A moment hierarchy for spins 1 on a ring of 4 diamonds

All 12 sites have spin s = 1. H = Σ J Sᵢ·Sⱼ over 20 bonds:
J = 1 on the path 1–2–…–12, 1–3, 1–11, 1–12, 2–4, 4–6, 5–7, 7–9, 8–10, 10–12
It has 531,441 states and 128 site symmetries. Enclose its ground-state energy E₀.

Bounds are rounded outwards (lower ones down, upper ones up). Gaps and percentages come from the printed bounds.

Luttinger–Tisza. As a matrix, J + diag(μ) ⪰ 0 for μ = 4 on {1,4,7,10} and 1 on {2,3,5,6,8,9,11,12}. Then H + ½Σ μSᵢ² is a sum of squares, and E₀ ≥ −½Σ μ s(s+1) = −½(4×4×2 + 8×1×2) ≥ −24.000. With s² instead, unentangled states have ⟨H⟩ ≥ −12.000.

Or split H into solvable pieces and their symmetry images, and add up the minima. S(A) sums the spins on the sites A:
  0.5 S₁·S(2,3,11,12) ≥ −0.5×1×(4 + 1) = −2.5; likewise S₄·S(2,3,5,6), S₇·S(5,6,8,9) and S₁₀·S(8,9,11,12)
  0.25 S(1,2,3)² ≥ 0 [8 images]
Pairs in several pieces get their full J: 2×0.5 = 1 on 1–2, 2–3 (and pairs equivalent by symmetry). Subtract the squares' s(s+1) terms, 6×2 = 12. So E₀ ≥ −4×2.5 − 12 = −22. Luttinger–Tisza's optimum would make 0.5 S₁·S(2,3,11,12) ≈ −4.0, below its minimum.

From above, couple spins of sizes a and b to c (a ⊗ b → c), step by step. In a coupled state Sᵢ acts as gᵢS(A) (projection theorem), with g = 1 at first. Joining A to B adds the energy K times the product S(A)·S(B), where K = Σ J gᵢgⱼ over the bonds between them:
  Align S(1,4) to 2: g = 1/2.
  Align S(2,3) to 2: g = 1/2, inner bonds 1×1 = 1.
  Align S(8,9) to 2: g = 1/2, inner bonds 1×1 = 1.
  S₅ with S₆, 1 ⊗ 1 → 1: product (2 − 2 − 2)/2 = −1, K = 1, energy −1; g scales by 1/2 and 1/2.
  S(5,6) with S(8,9), 1 ⊗ 2 → 3: product (12 − 2 − 6)/2 = 2, K = 0, energy 0; g scales by (2 + 2)/12 = 1/3 and 2/3.
  S₁₁ with S₁₂, 1 ⊗ 1 → 1: product (2 − 2 − 2)/2 = −1, K = 1, energy −1; g scales by 1/2 and 1/2.
  S(5,6,8,9) with S₇, 3 ⊗ 1 → 2: product (6 − 12 − 2)/2 = −4, K = 2×1×(1/6) + 2×1×(1/3) = 1, energy −4; g scales by (12 − 4)/6 = 4/3 and −1/3.
  S(5…9) with S(11,12), 2 ⊗ 1 → 3: product (12 − 6 − 2)/2 = 2, K = 0, energy 0; g scales by (6 + 2)/12 = 2/3 and 1/3.
  S(5…9,11,12) with S₁₀, 3 ⊗ 1 → 2: product (6 − 12 − 2)/2 = −4, K = 2×1×(8/27) + 2×1×(1/6) = 25/27, energy −100/27; g scales by (12 − 4)/6 = 4/3 and −1/3.
  S(2,3) with S(5…12), 2 ⊗ 2 → 4: product (20 − 6 − 6)/2 = 4, K = 0, energy 0; g scales by 1/2 and 1/2.
  S(1,4) with S(2,3,5…12), 2 ⊗ 4 → 2: product (6 − 6 − 20)/2 = −10, K = 4×1×(1/4)×(1/2) + 2×1×(1/9)×(1/2) + 2×1×(8/81)×(1/2) = 115/162, energy −575/81.
So E₀ ≤ 2×1 − 2×1 − 4 − 100/27 − 575/81 = −1199/81, with S = 2.

Matrix-product states of spin 4 keeping 10, 30 and 57 multiplets (1 s) certify E₀ ≤ −15.586, −15.598 and −15.598. From below, minimize ⟨H⟩ over moments that obey ⟨O†O⟩ ≥ 0 for O in a growing span of operators, and two commutator conditions that any ground state meets. Quadratics are Sᵢ·Sⱼ, Sᵢ×Sⱼ and the symmetric traceless tensors SᵢᵃSⱼᵇ (also with i = j). Gaps are relative to the best trial energy, −15.598:
  the identity and the 12 spins, which is Luttinger–Tisza with the best μ (7 moments, <0.1 s): E₀ ≥ −24.000, gap 54%
  + quadratics on the 20 bonds (51 moments, <0.1 s): E₀ ≥ −16.671, gap 6.9%
  + quadratics on 40 pairs within distance 2 (91 moments, 0.1 s): E₀ ≥ −16.352, gap 4.8%
  + quadratics on all 66 pairs (109 moments, 0.1 s): E₀ ≥ −16.260, gap 4.2%
  + ⟨[H, Sᵢ·Sⱼ×Sₖ]⟩ = 0 (109 moments, <0.1 s): E₀ ≥ −16.245, gap 4.1%
  + ⟨[O†, [H, O]]⟩ ≥ 0 (109 moments, 0.3 s): E₀ ≥ −16.196, gap 3.8%
  + Sᵢ(Sⱼ·Sₖ) and Sᵢ·Sⱼ×Sₖ on connected sites (312 moments, 0.4 s): E₀ ≥ −15.780, gap 1.2%
So −1.3150 ≤ E₀/12 ≤ −1.2998. Entanglement gains at least −12 + 15.598 = 3.598, and the enclosure's width, 0.182, is 5.1% of that.

The quadratics gain 7.74 in reaching −16.260. That bound falls to −16.883 (8% of the gain lost) without Sᵢ·Sⱼ, falls to −19.710 (45% of the gain lost) without Sᵢ×Sⱼ and falls to −16.287 (under 1% of the gain lost) without the tensors.

Uncertified mean ⟨Sᵢ·Sⱼ⟩ in the last relaxation (trial state in brackets):
  distance 1: −1.021 (−1.225) on 16 pairs like 1–2, 0.139 (1.000) on 4 pairs like 2–3
  distance 2: 0.827 (0.853) on 4 pairs like 1–4, 0.550 (0.924) on 16 pairs like 2–5
  distance 3: −0.602 (−0.803) on 16 pairs like 1–5
  distance 4: 0.668 (0.716) on 2 pairs like 1–7, 0.520 (0.852) on 8 pairs like 2–8
The pieces' gap of 41% arises as the trial state's unrounded correlations give 0.5 S₁·S(2,3,11,12) ≈ −2.45 against −2.5 and 0.25 S(1,2,3)² ≈ 0.78 against 0.

With ⟨H⟩ at most the trial energy, quadratics and commutators certify that in any ground state ⟨Sᵢ·Sⱼ⟩, averaged over the 4 pairs like 2–3, is in [−0.92, 1], which leaves its sign open. Likewise 0.2 ≤ S(S+1) ≤ 20.4, so the total spin is between 1 and 4.